Two-dimensional LiB⁷⁺ at a bond length of 2.5, odd in x: a lower bound from the local energy, built term by term

An electron moves in the xz plane around two fixed nuclei on the z axis: A, of charge 5, at z = −1.25, and B, of charge 3, at z = 1.25. The boron nucleus is A, not B. The electron's distances are a from A and b from B. E is the lowest level that is odd in x. In atomic units, without the constant Coulomb energy between A and B,
  H = −∇²/2 + V, with V = −5/a − 3/b.
A large variational calculation gives E ≈ −6.75113 (computed), and the continuum for this symmetry starts at 0. The task is to prove a lower bound without a basis set.

The configurations are |a − b| ≤ 2.5 ≤ a + b. Let c = (a² + b² − 6.25)/(2ab), the cosine of the angle between the directions to A and B. The lowest state is unique and has no nodes beyond those that its symmetry forces, so it is χ times a function of a and b, where χ = x. As ∇²χ = 0, ∇²(χf) = χΔf, where Δf = ∇²f + 2∇χ·∇f/χ. Then
  |∇a|² = 1, |∇b|² = 1, ∇a·∇b = c, Δa = 3/a, Δb = 3/b.

The local energy of φ = χ exp(−S) is
  W = Hφ/φ = V + ΔS/2 − |∇S|²/2.
For any state ψ of this form, integration by parts gives ⟨ψ|H − W|ψ⟩ = ∫|∇ψ − ψ∇φ/φ|²/2 ≥ 0, so E ≥ inf W (Barta's inequality). Here S must be finite inside the region. It may have cusps, but no kink across a line, which would add a delta function to W. W is concave in the coefficients of S, so optimizing them is a convex problem with one constraint for each configuration, and only a few constraints are active. Adding a multiple of f to S changes W at the rate Δf/2 − ∇S·∇f. It can raise the best bound by at most its coefficient times the sum of these rates, weighted by the active constraints' Lagrange multipliers. Limits are for ε → 0⁺. Where W diverges, the constraint is that its leading coefficient is not negative, and the rates are those of that coefficient. The rates use the printed coefficients. Multipliers and optimized values are only computed. The multipliers add up to 1, apart from those where W diverges, and negligible ones are left out. “Proved” means that W ≥ the bound, with its denominators cleared, was verified rigorously for all configurations by Bernstein subdivision. Proved bounds are rounded down, and the gaps and their percentages come from the bounds and E as printed.

Start with S = αa + βb, for which
  W = (3α − 10)/(2a) + 3(β − 2)/(2b) − α²/2 − β²/2 − αβc.
With β = 2 and α = 3.4, E ≥ −14.6 is proved, which leaves a gap of 7.8 to the computed E.
At the optimum, the active constraints are:
  (1) a = 0.5, b = 3 (on the axis, on the side of A): W = −α²/2 − αβ − β²/2 + 3α + β/2 − 11, multiplier 1
  (2) a = 2.5 + ε, b = ε (at B): εW → 3β/2 − 3, multiplier 3.2
  (3) a = ε, b = 2.5 + ε (at A): εW → 3α/2 − 5, multiplier 1.6
Constraint (1) lies on a = b − 2.5, where
  W = 3(β − 2)/(2b) − (α + β)²/2 + (3α − 10)/(2b − 5).

Each new term comes from a scan of simple ones, with constants sized from the variational wave function. Every candidate in turn is added, with all the coefficients roughly optimized, and one is picked by how much of the gap it closes, with a penalty for a long Δf. The other candidates shown are sampled afterwards, favouring those that gain, but leaving out any that beat it or nearly tie. Pairs of the candidates shown are tried too, though some may be skipped. A pair is kept only if it looks clearly better than those tried that include the term picked and have no tiny coefficient. The search also tries dropping a term that it added earlier, or changing any constant in it. These tries are reported only when they are adopted.

Round 1. About 40 candidates are tried for a term γf, including these:
  f = ln(0.5 + a), Δf = 3/(a(0.5 + a)) − 1/(0.5 + a)².
  f = ln(4.5 + a − b), Δf = 3/(a(4.5 + a − b)) − 3/(b(4.5 + a − b)) + 2(c − 1)/(4.5 + a − b)².
  f = ln(4.5 − a + b), Δf = −3/(a(4.5 − a + b)) + 3/(b(4.5 − a + b)) + 2(c − 1)/(4.5 − a + b)².
  f = ln(3 + a − b), Δf = 3/(a(3 + a − b)) − 3/(b(3 + a − b)) + 2(c − 1)/(3 + a − b)².
With all the coefficients optimized again:
  f | rates at (1), (2), (3) | weighted sum | best γ | bound
  ln(0.5 + a) | −2.9, 0, 3 | 1.9 | no gain (meaning under about 1% of what is left to gain)
  ln(4.5 + a − b) | 1.3, −0.21, 0.75 | 1.8 | 6.1 | −7.66
  ln(4.5 − a + b) | −0.36, 0.75, −0.21 | 1.7 | 5.6 | −6.85
  ln(3 + a − b) | 5, −0.27, 3 | 8.9 | 1.5 | −8.55
Keep ln(4.5 − a + b), so that S = αa + βb + γ ln(4.5 − a + b).
With γ = 5.6, β = −0.75 and α = 4.18, E ≥ −6.849 is proved, which leaves a gap of 0.098.
At the optimum, the active constraints are:
  (1) a = 0.445, b = 2.531 (on the side of A): multiplier 0.98
  (2) a = 2.7, b = 0.3 (on the side of B): multiplier 0.02

Round 2. About 40 candidates are tried for a term δf, including these:
  f = ln(a + b), Δf = 3/(a(a + b)) + 3/(b(a + b)) − 2(1 + c)/(a + b)².
  f = ln(1 + (a − b)²), Δf = 6(a − b)/(a(1 + (a − b)²)) − 6(a − b)/(b(1 + (a − b)²)) + 4(1 − c)/(1 + (a − b)²) + 8(a − b)²(c − 1)/(1 + (a − b)²)².
  f = ln(2 + a), Δf = 3/(a(2 + a)) − 1/(2 + a)².
  f = b²/(10 + b), Δf = 8/(10 + b) − 7b/(10 + b)² + 2b²/(10 + b)³.
  f = (a − b)³, Δf = −9a²/b + 39a + 9b²/a − 39b − 12ac + 12bc.
  f = 1/(a² + b²), Δf = −50/(a² + b²)³.
With all the coefficients optimized again:
  f | rates at (1), (2) | weighted sum | best δ | bound
  ln(a + b) | −0.13, −0.28 | −0.13 | −0.20 | −6.821
  ln(1 + (a − b)²) | −0.24, −3.1 | −0.30 | −0.21 | −6.790
  ln(2 + a) | −0.073, −0.51 | −0.082 | −0.43 | −6.822
  b²/(10 + b) | 0.040, 0.21 | 0.043 | 0.41 | −6.836
  (a − b)³ | −9.8, −70 | −11 | −0.0055 | −6.795
  1/(a² + b²) | 0.054, 0.25 | 0.058 | 0.45 | −6.824
Keep ln(1 + (a − b)²), so that S = αa + βb + γ ln(4.5 − a + b) + δ ln(1 + (a − b)²).
With δ = −0.21, γ = 4.7, β = −0.465 and α = 3.878, E ≥ −6.791 is proved, which leaves a gap of 0.040.
At the optimum, the active constraints are:
  (1) a = 0.414, b = 2.564 (on the side of A): multiplier 0.869
  (2) a = 1.14, b = 1.84 (on the side of A): multiplier 0.13
  (3) a = 2.68, b = 0.2 (on the side of B): multiplier 0.001

Round 3. Try other constants in the term ln(4.5 − a + b), written as ln(2.5 + k − a + b):
  k = 0.3: −6.783
  k = 1: −6.785
  k = 5: −6.801
Keep k = 0.3, so that S = αa + βb + γ ln(2.8 − a + b) + δ ln(1 + (a − b)²).
With δ = −0.1, γ = 1.83, β = −0.215 and α = 3.626, E ≥ −6.784 is proved, which leaves a gap of 0.033.
At the optimum, the active constraints are:
  (1) a = 0.41, b = 2.57 (on the side of A): multiplier 0.843
  (2) a = 1.09, b = 1.89 (on the side of A): multiplier 0.15
  (3) a = 2.53, b = 0.45 (on the side of B): multiplier 0.007

Round 4. About 35 candidates are tried for a term ηf, including these:
  f = ln(1 + a + b), Δf = 3/(a(1 + a + b)) + 3/(b(1 + a + b)) − 2(1 + c)/(1 + a + b)².
  f = b²/(10 + b).
  f = ln(0.5 + ab), Δf = −(25 − 16a² − 16b² − 16a³b − 16ab³)/(2ab(1 + 2ab)²).
  f = (a − b)⁶, Δf = 18(a − b)⁵/a − 18(a − b)⁵/b + 60(1 − c)(a − b)⁴.
  f = a/(a + b), Δf = 3/(a(a + b)) − (5 + 2c)/(a + b)² − 3a/(b(a + b)²) + 4a(1 + c)/(a + b)³.
  f = ln(2 + ab), Δf = 3a/(b(2 + ab)) + 3b/(a(2 + ab)) + 2c/(2 + ab) − a²/(2 + ab)² − b²/(2 + ab)² − 2abc/(2 + ab)².
With all the coefficients optimized again:
  f | rates at (1), (2), (3) | weighted sum | best η | bound
  ln(1 + a + b) | −0.083, −0.042, −0.076 | −0.077 | −0.39 | −6.756
  b²/(10 + b) | −0.068, 0.57, 0.15 | 0.029 | 0.14 | −6.780
  ln(0.5 + ab) | −0.93, −0.95, −0.22 | −0.93 | −0.0050 | −6.780
  (a − b)⁶ | 310, 24, 110 | 270 | 0.0000040 | −6.783
  a/(a + b) | 0.0015, −0.61, −0.17 | −0.091 | −0.10 | −6.776
  ln(2 + ab) | −0.096, −0.54, 0.21 | −0.16 | −0.016 | −6.781
Keep ln(1 + a + b), so that S = αa + βb + γ ln(2.8 − a + b) + δ ln(1 + (a − b)²) + η ln(1 + a + b).
With η = −0.39, δ = −0.095, γ = 1.8, β = −0.1095 and α = 3.7202, E ≥ −6.7558 is proved, which leaves a gap of 0.0047.
At the optimum, the active constraints are:
  (1) a = 0.54, b = 2.7 (on the side of A): multiplier 0.671
  (2) a = 1.22, b = 2.02 (on the side of A): multiplier 0.18
  (3) a = 0.17, b = 2.33 (between A and B, on the side of A): multiplier 0.14
  (4) a = 2.65, b = 0.58 (on the side of B): multiplier 0.009
Constraint (3) lies on a = 1.25 + 0.5ℓ, b = 1.25 − 0.5ℓ for some ℓ, where
  W = 4δ/(1 + ℓ²) + 12δℓ/((1 + ℓ²)(5 + 2ℓ)) − 12δℓ/((1 + ℓ²)(5 − 2ℓ)) − 8δℓ²/(1 + ℓ²)² − 30γ/((14 − 5ℓ)(5 + 2ℓ)) + 30γ/((14 − 5ℓ)(5 − 2ℓ)) − 50γ/(14 − 5ℓ)² + 2(21α + 6η − 70)/(7(5 + 2ℓ)) + 6(7β + 2η − 14)/(7(5 − 2ℓ)) − (α − β + 4δℓ/(1 + ℓ²) − 10γ/(14 − 5ℓ))²/2.

Round 5. About 30 candidates are tried for a term ζf, including these:
  f = a/(a + b).
  f = a²/(0.5 + a), Δf = 8/(0.5 + a) − 7a/(0.5 + a)² + 2a²/(0.5 + a)³.
  f = (a − b)⁵, Δf = 15(a − b)⁴/a − 15(a − b)⁴/b + 40(1 − c)(a − b)³.
  f = (a − b)³.
  f = 1/(a² + b²).
  f = (a − b)⁶.
With all the coefficients optimized again:
  f | rates at (1), (2), (3), (4) | weighted sum | best ζ | bound
  a/(a + b) | −0.193, −0.512, 1.97, 0.0444 | 0.055 | no gain
  a²/(0.5 + a) | −0.240, −1.75, 3.30, −1.32 | −0.026 | no gain
  (a − b)⁵ | −60, −18, −220, 1.3 | −74 | −0.000016 | −6.7546
  (a − b)³ | −0.65, −11, −2.4, −7.8 | −2.8 | −0.00047 | −6.7545
  1/(a² + b²) | 0.16, 0.075, −0.62, 0.18 | 0.036 | no gain
  (a − b)⁶ | 230, 20, 830, 74 | 270 | 0.0000041 | −6.7547
Keep (a − b)³, so that S = αa + βb + γ ln(2.8 − a + b) + δ ln(1 + (a − b)²) + η ln(1 + a + b) + ζ(a − b)³.
With ζ = −0.0005, η = −0.39, δ = −0.091, γ = 1.894, β = −0.13841 and α = 3.74874, E ≥ −6.7547 is proved, which leaves a gap of 0.0036.
The search went further, but those steps are left out, as each gained little or was not proved.

In all, S = 3.74874a − 0.13841b + 1.894 ln(2.8 − a + b) − 0.091 ln(1 + (a − b)²) − 0.39 ln(1 + a + b) − 0.0005(a − b)³
gives E ≥ −6.7547. The gap is 0.045% of the first one, and 0.053% of the binding energy. Optimized, all the terms give −6.7545, and leaving out one that was added earlier would give:
  without ln(2.8 − a + b): −7.28
  without ln(1 + (a − b)²): −6.853
  without ln(1 + a + b): −6.782